Is there a complete gap above band 1 of an oblique lattice with plane group p2?

An atom in the infinite continuum has H = −∇² + V with

V = −0.6 cos x + 0.5 cos y + 0.5 cos(x − y).

The coordinates are the phases bᵢ·r of the cell's reciprocal basis, so ∇² = ∂x² + 0.5∂x∂y + 1.5∂y², with energies in units of ħ²b₁²/2m. Reciprocal vectors G = (h, j) have integer entries, and |G|² = h² + 0.5hj + 1.5j². Bound Δ = min E₂(k) − max E₁(k), over the whole Brillouin zone of the primitive cell. Γ is the point k = 0.

Bounds are rounded outwards (lower ones down, upper ones up), and squared distances are rounded up. Percentages and bounds on Δ come from the printed numbers, unless marked “before rounding” or “by slope”.

Term by term, V ≥ v = −(0.6×1 + 0.5×1 + 0.5×1) = −1.6. Treated as separate oscillators (uncertified), the wells give Δ ≈ 1.3.

well at (in units of π) | per primitive cell | V | curvatures κ | quanta √(2κ) | lowest level
(0, 1) | 1 | −1.60 | 0.777, 1.57 | 1.25, 1.77 | −0.09

Symmetry and time reversal leave 1/2 of the zone, a polygon with corners (3/23, −12/23), (−3/23, 12/23), (14/23, −10/23), (9/23, 10/23) and (9/23, −13/23), where |k|² ≤ 12/23. Plane waves up to a cutoff give upper bounds. On the rest H(k) ≥ d(G) = (|G| − |k|max)² − 1.6. If every d exceeds 0.9, subtracting Σ V|G⟩⟨G|V/(d − 0.9) over them (Schur) gives a lower matrix, whose levels below 0.9 are lower bounds at every k. Where a coarse search puts the edges, the two matrices give:

G² up to | waves | least d | E₁ at (1/2, −1/2) | E₂ at (1/2, 0)
4.5 | 13 | (√6 − 0.722)² − 1.6 ≈ 1.4 | [−0.400, −0.210] | [0.384, 0.410]
9 | 27 | (√12 − 0.722)² − 1.6 ≈ 5.9 | [−0.23904, −0.23837] | [0.40550, 0.40565]
18 | 51 | (√19.5 − 0.722)² − 1.6 ≈ 12.0 | [−0.238811, −0.238810] | [0.405567, 0.405568]

With 51 waves, the symmetry points and corners show that Δ ≤ 0.406 + 0.239 = 0.645:

k | levels for V = 0 | E₁ | E₂
Γ | 0, 1 (×2) | [−0.376, −0.375] | [0.770, 0.771]
(1/2, 0) | 1/4 (×2) | [−0.330, −0.329] | [0.405, 0.406]
(0, 1/2) | 3/8 (×2) | [−0.262, −0.261] | [0.478, 0.479]
(1/2, −1/2) | 1/2 (×2) | [−0.239, −0.238] | [0.596, 0.597]
(3/23, −12/23) | 9/23 (×2) | [−0.258, −0.257] | [0.489, 0.490]
(14/23, −10/23) | 12/23 (×3) | [−0.245, −0.244] | [0.562, 0.563]

In between, use that H(k) − |k|² is affine in k. Cut the domain into six cells and freeze the lowest state of each centre. Its energy is at least E₁ and convex in k, so the corners prove E₁ ≤ −0.039:

corners | top Ritz value there
(0, 0), (−3/23, 12/23), (9/23, 10/23) | −0.238, −0.156, −0.100
(3/23, −12/23), (0, 0), (6/23, −1/23) | −0.085, −0.345, −0.317
(3/23, −12/23), (14/23, −10/23), (6/23, −1/23) | −0.129, −0.142, −0.254
(3/23, −12/23), (14/23, −10/23), (9/23, −13/23) | −0.191, −0.161, −0.235
(6/23, −1/23), (0, 0), (9/23, 10/23) | −0.331, −0.313, −0.049
(6/23, −1/23), (14/23, −10/23), (9/23, 10/23) | −0.316, −0.055, −0.039

For E₂, cut the domain afresh, and in each cell add to the lower matrix a large multiple of the projector on the centre's lowest state. That has rank one, so the least eigenvalue μ is still at most E₂. For any point c, μ − |k − c|² is concave in k, so its least value at the corners bounds the whole cell. With rounded entries this gives E₂ ≥ 0.161:

corners | μ there | c | squared distance to c | least difference
(0, 0), (−3/23, 12/23), (9/23, 10/23) | 0.719, 0.440, 0.435 | (0.14, 0.45) | 0.355, 0.072, 0.062 | 0.364
(3/23, −12/23), (0, 0), (6/23, −1/23) | 0.339, 0.770, 0.519 | (0.17, −0.39) | 0.031, 0.224, 0.205 | 0.308
(3/23, −12/23), (14/23, −10/23), (6/23, −1/23) | 0.386, 0.539, 0.538 | (0.17, −0.38) | 0.035, 0.185, 0.194 | 0.344
(3/23, −12/23), (14/23, −10/23), (9/23, −13/23) | 0.472, 0.503, 0.557 | (0.34, −0.48) | 0.051, 0.082, 0.012 | 0.421
(6/23, −1/23), (0, 0), (9/23, 10/23) | 0.537, 0.717, 0.384 | (0.35, 0.29) | 0.190, 0.300, 0.037 | 0.347
(6/23, −1/23), (14/23, −10/23), (9/23, 10/23) | 0.503, 0.462, 0.409 | (0.49, 0.02) | 0.066, 0.298, 0.248 | 0.161

Conversely, E₁ ≥ −0.23881094 at (1/2, −1/2) and E₂ ≤ 0.40556715 at (1/2, 0), so Δ ≤ 0.64437809. The slack is the distance to that, as a share of its size. Now bisect the worst cell repeatedly, each half keeping its parent's bound if that is better. Here the corner values and distances aren't rounded. For comparison, the last column uses only that √(E + 1.6) has slope at most 1 in k, with at least as many cells.

cells | max E₁ ≤ | min E₂ ≥ | Δ ≥ | slack | time | Δ ≥, by slope
3 + 3 | 0.151 | −0.117 | −0.268 | 142% | 18 ms | −3.294
6 + 6 | −0.039 | 0.163 | 0.202 | 69% | 48 ms | −2.023
24 + 24 | −0.180 | 0.396 | 0.576 | 11% | 0.2 s | −0.377
100 + 100 | −0.23820 | 0.40556 | 0.64376 | 0.096% | 0.9 s | 0.258
400 + 100 | −0.23881042 | 0.40556687 | 0.64437729 | 0.00012% | 2.1 s | 0.514

So 0.64437729 ≤ Δ ≤ 0.64437809, and the gap is complete. Before rounding, the cutoff's uncertainty in the two levels behind the upper bound makes up 73% of this interval. Discarding the cells whose bounds rule them out puts the maximum within 0.008 of (1/2, −1/2) and the minimum within 0.0041 of (1/2, 0), up to symmetry, so the gap is indirect. The oscillator estimate is about 2.0 times the gap.

The same proof at other depths gives:

V scaled by | max E₁ | min E₂ | Δ
0.25 | [0.377, 0.380] | [0.317, 0.318] | [−0.063, −0.059]
0.5 | [0.194, 0.197] | [0.366, 0.370] | [0.169, 0.176]
0.75 | [−0.014, −0.012] | [0.397, 0.401] | [0.409, 0.415]
1 | [−0.23881094, −0.23881042] | [0.40556687, 0.40556715] | [0.64437729, 0.64437809]

The gap opens between 0.25 and 0.5 times this depth.